Moment hierarchy for the transverse-field Ising antiferromagnet on a modulated face-centred cubic lattice, J = (0.3, 1, 0.8), h = 2

Spins 1/2 with Pauli matrices X, Y, Z sit on an infinite face-centred cubic lattice with a periodic pattern of couplings. Its 3D cell has two sites (A1, A2), and A1(1,0,0) is A1 shifted by (1,0,0) cells. Each cell's twelve bonds form three symmetry classes:
class 1, J₁ = 0.3: A1–A1(1,0,0), A2–A2(0,1,0) (making chains)
class 2, J₂ = 1: A1–A2, A1–A2(−1,0,0), A1–A2(0,1,0), A1–A2(0,0,1), A1–A2(−1,1,0), A1–A2(−1,0,1), A1–A2(0,1,1), A1–A2(−1,1,1) (making a connected net)
class 3, J₃ = 0.8: A1–A1(0,1,0), A2–A2(1,0,0) (making chains)
H = Σ J ZᵢZⱼ − h Σ Xᵢ counts each bond once, with h = 2. Bound the ground-state energy per site, e.

Bounds and proved ranges are rounded outwards (lower ends down, upper ends up), and a tiny safety margin can shift even round values. Gaps and percentages come from the printed numbers.

Let z₁, z₂, z₃ be the means of ⟨ZZ⟩ over each class and x that of ⟨X⟩ over the sites. Then e = 0.3 z₁ + 4z₂ + 0.8 z₃ − 2x. Squares give a first bound. Products are symmetrized, so that anticommuting strings cancel, and a string outside H is bounded by ±1.
Call A1 site 0 and A1(1,0,0), A1(−1,0,0), A2, A2(−1,0,0), A2(0,1,0), A2(0,0,1), A2(−1,1,0), A2(−1,0,1), A2(0,1,1), A2(−1,1,1), A1(0,1,0), A1(0,−1,0) sites 1 to 12, with T₁ = Z₀Z₁+Z₀Z₂, T₂ = Z₀Z₃+Z₀Z₄+Z₀Z₅+Z₀Z₆+Z₀Z₇+Z₀Z₈+Z₀Z₉+Z₀Z₁₀, T₃ = Z₀Z₁₁+Z₀Z₁₂ and T₄ = X₀. For V = −1.89 − 0.02 T₁ − 0.23 T₂ − 0.14 T₃ + T₄,
  0 ≤ V² = 3.5721 + 0.0756 T₁ + 0.8694 T₂ + 0.5292 T₃ − 3.78 T₄ + 0.0004 T₁² + 0.0092 T₁T₂ + 0.0056 T₁T₃ − 0.04 T₁T₄ + 0.0529 T₂² + 0.0644 T₂T₃ − 0.46 T₂T₄ + 0.0196 T₃² − 0.28 T₃T₄ + T₄².
On average T₁ = 2z₁, T₂ = 8z₂, T₃ = 2z₃, T₄ = x, T₁² ≤ 4, T₁T₂ ≤ 8 + 8z₂, T₁T₃ ≤ 4, T₁T₄ = 0, T₂² ≤ 48 + 8z₁ + 8z₃, T₂T₃ ≤ 8 + 8z₂, T₂T₄ = 0, T₃² ≤ 4, T₃T₄ = 0 and T₄² = 1, so 0.5744 z₁ + 7.544 z₂ + 1.4816 z₃ − 3.78 x ≥ −7.8025.
Multiplying by 0.5291 gives e ≥ −4.12831 + R, with the remainder R = −0.00392 z₁ + 0.00847 z₂ + 0.01609 z₃ − 0.000002 x (rounded away from zero). Since z₁ ≤ 1, z₂ ≥ −1, z₃ ≥ −1 and x ≤ 1, R ≥ −0.02849. So e ≥ −4.1568.

Any state bounds e from above. These repeat a unit along the given cell vectors, perhaps with commuting or disjoint gates on top, so that interval arithmetic can evaluate them on the infinite lattice.
optimized unit | repeated by | e ≤
two unentangled spins | (1,0,0) (0,1,0) (0,0,1) | −3.2448
two spins with 12 commuting gates exp(−iθSᶻSᶻ), one a bond, in local axes | (1,0,0) (0,1,0) (0,0,1) | −3.2481
one 16-site cluster | (2,0,−1) (1,1,1) (0,2,−1) | −3.2464
one 16-site cluster joined by four 4-site gates | (2,0,−1) (1,1,1) (0,2,−1) | −3.2472

The matrix ⟨P†Q⟩ over any list of operators is positive semidefinite in every state. A ground state averaged over symmetries keeps its energy, so entries can be equated under translations and 16 point operations, and many vanish or coincide by spin symmetries and time reversal. Optimizing over the remaining entries, or moments, is a semidefinite program, whose dual certificate is verified in interval arithmetic. The list is centred on A1, with 1 included, and reach is the sum of an operator's sites' distances from the centre, in bonds. For example, with A1, A1(1,0,0), A2, A1(0,1,0) as sites 0 to 3, the matrix's real part includes
P \ Q | Z₀ | Z₁ | Z₂ | Z₃ | iY₀
Z₀ | 1 | z₁ | z₂ | z₃ | x
Z₁ | z₁ | 1 | z₂ | ⟨Z₁Z₃⟩ | 0
Z₂ | z₂ | z₂ | 1 | ⟨Z₂Z₃⟩ | 0
Z₃ | z₃ | ⟨Z₁Z₃⟩ | ⟨Z₂Z₃⟩ | 1 | 0
iY₀ | x | 0 | 0 | 0 | 1

rung | operators added (how many) | moments | e ≥ | relative gap to −3.2481 | uncertified z₁, z₂, z₃, x | seconds
1 | X, Y, Z to reach 1 (39); H's own bond strings to reach 1 (12) | 51 | −3.2952 | 1.5% | 0.83, −0.85, 0.83, 0.39 | <0.1
2 | X, Y, Z to reach 2 (165); H's own bond strings to reach 3 (120) | 559 | −3.2739 | 0.79% | 0.85, −0.86, 0.85, 0.37 | 0.8
3 | other Pauli strings on bonds to reach 1 (96) | 1138 | −3.2515 | 0.10% | 0.87, −0.87, 0.87, 0.36 | 2
4 | X, Y, Z to reach 3 (441); H's own bond strings to reach 4 (216); other Pauli strings on bonds to reach 2 (288) | 3835 | −3.2497 | 0.049% | 0.87, −0.87, 0.87, 0.35 | 42

Starting from rung 3's −3.2515, each group of operators is either dropped or extended by one shell, and the extensions' gains were used to choose rung 4:
operators | e ≥ if dropped | next reach (how many) | moments | e ≥ if extended
X, Y, Z | −3.2552 | 3 (441) | 2051 | −3.2510
H's own bond strings | −3.2531 | 4 (216) | 1654 | −3.2514
other Pauli strings on bonds | −3.2739 | 2 (288) | 2168 | −3.2501
Dropping other Pauli strings on bonds costs most, 0.0224 or 659% of that rung's gap. Of the extensions that were run, that of other Pauli strings on bonds gains most, 0.0014 or 41% of that rung's gap.

Rung 4 raises the −4.1568 worked out above to −3.2497, with a separate certificate that isn't printed. So −3.2497 ≤ e ≤ −3.2481. Minimizing and maximizing a mean under rung 3 and e ≤ −3.2481 bounds it too.
symmetry-averaged mean | rung 4, uncertified | best trial state | proved range
z₁ | 0.872 | 0.875 | 0.840 to 0.896
z₂ | −0.875 | −0.877 | −0.897 to −0.845
z₃ | 0.871 | 0.874 | not run
x | 0.355 | 0.351 | 0.322 to 0.395
ZZ on A1–A1(0,0,1) (2 steps) | 0.874 | not run | 0.842 to 0.898
ZZ on A1–A1(1,1,0) (2 steps) | 0.873 | not run | 0.842 to 0.897
ZZ on A1–A2(0,0,−1) (3 steps) | −0.873 | not run | −0.898 to −0.840
ZZ on A1–A2(1,−1,0) (3 steps) | −0.872 | not run | not run

At other values of h, rung 3 and a state with commuting gates, its repeating unit and angles chosen afresh for each row, give these bounds, beside the rung's uncertified means:
h | e ≥ | e ≤ | relative gap | z₁ | z₂ | z₃ | x | ZZ on A1–A1(0,0,1)
0.5 | −2.9216 | −2.9215 | 0.0034% | 0.99 | −0.99 | 0.99 | 0.09 | 0.99
1 | −2.9867 | −2.9864 | 0.010% | 0.97 | −0.97 | 0.97 | 0.17 | 0.97
1.5 | −3.0961 | −3.0950 | 0.036% | 0.93 | −0.93 | 0.93 | 0.26 | 0.93
2.5 | −3.4549 | −3.4468 | 0.24% | 0.79 | −0.79 | 0.78 | 0.46 | 0.79
3 | −3.7075 | −3.6924 | 0.41% | 0.68 | −0.70 | 0.67 | 0.56 | 0.69
4 | −4.3647 | −4.3315 | 0.77% | 0.39 | −0.43 | 0.37 | 0.76 | 0.42